Temple and Schur bounds for Fe₃ as a sulfide-bridged triangle

Site 1 is Fe²⁺ (s = 2); sites 2, 3 are Fe³⁺ (s = 5/2). H = Σ J Sᵢ·Sⱼ over 3 bonds (model values, cm⁻¹):
J = 450 on 2–3
J = 230 on 1–2
J = 200 on 1–3
Bound E(S), the lowest energy of total spin S, and find the ground state's spin.

Bounds are rounded outwards (lower ones down, upper ones up), and the terms of Schur's sum are rounded up. Errors and differences come from the printed numbers.

With S(…) summing spins, H is H₀ = 450 S₂·S₃ + 200 S₁·S(2,3) plus V = 30 S₁·S₂. If S(2,3) has spin a, H₀ has Kambe's levels ε = 125 a(a+1) + 100 S(S+1) − 4537.5. Also 30 S₁·S₂ ≥ −30×2×(5/2 + 1) = −210.

By Weyl, a sector's nth level is at least its nth ε − 210; ρ is this bound for n = 2. Its first Kambe state has ⟨H⟩ = η ≥ E, where each bond of V adds J × projection factors × the dot product of the groups it joins. V's squared elements w to other states follow from 6j symbols, and only nonzero ones are listed. Temple gives E ≥ η − Σw/(ρ − η) if η < ρ. The Schur complement gives E ≥ L if L < ρ and Σ w/(ε − 210 − L) ≤ η − L.

S = 1, 3 multiplets: a = 1 at ε = −4087.5, 2 at −3587.5, 3 at −2837.5.
  η = −4087.5 + 30×(1/2)×(−3) = −4132.5, and ρ = −3797.5.
  To a = 2 at −3587.5: w = 30²×24/5 = 4320
  Temple: E ≥ −4132.5 − 4320/335 ≥ −4145.40.
  Schur: L = −4144.94 works, as 4320/347.44 ≤ 12.434 ≤ 12.44.

S = 2, 5 multiplets: a = 0 at ε = −3937.5, 1 at −3687.5, 2 at −3187.5, 3 at −2437.5, …
  η = −3937.5 + 0 = −3937.5, and ρ = −3897.5.
  To a = 1 at −3687.5: w = 30²×35/2 = 15750
  Temple: E ≥ −3937.5 − 15750/40 ≥ −4331.25, worse than Weyl's −4147.5.
  Schur: L = −4044.59 works, as 15750/147.09 ≤ 107.078 ≤ 107.09.

S = 0, 1 multiplet: a = 2 at ε = −3787.5.
  η = −3787.5 + 30×(1/2)×(−6) = −3877.5, which is E.

Diagonalization certifies −4141.5566 ≤ E(1) ≤ −4141.5565. Errors from that upper end, relative to η − E ≈ −4132.5 + 4141.5565 = 9.0565, with Schur and Ritz keeping the lowest Kambe states exactly:
  Weyl: ≥ −4297.5 (1722%)
  Temple: ≥ −4145.40 (42%)
  1 state: ≥ −4144.94 (37%), ≤ −4132.5 (100%)
  2 states: ≥ −4141.5597 (0.035%), ≤ −4141.518 (0.43%)

For other spins Weyl gives E(3) ≥ −3297.5 from a = 1, E(4) ≥ −1997.5 from a = 2, E(5) ≥ −247.5 from a = 3, and no less for the rest. So S = 1 is lowest, by between −4044.59 + 4141.5565 = 96.9665 and −3937.5 + 4141.5566 = 204.0566 cm⁻¹.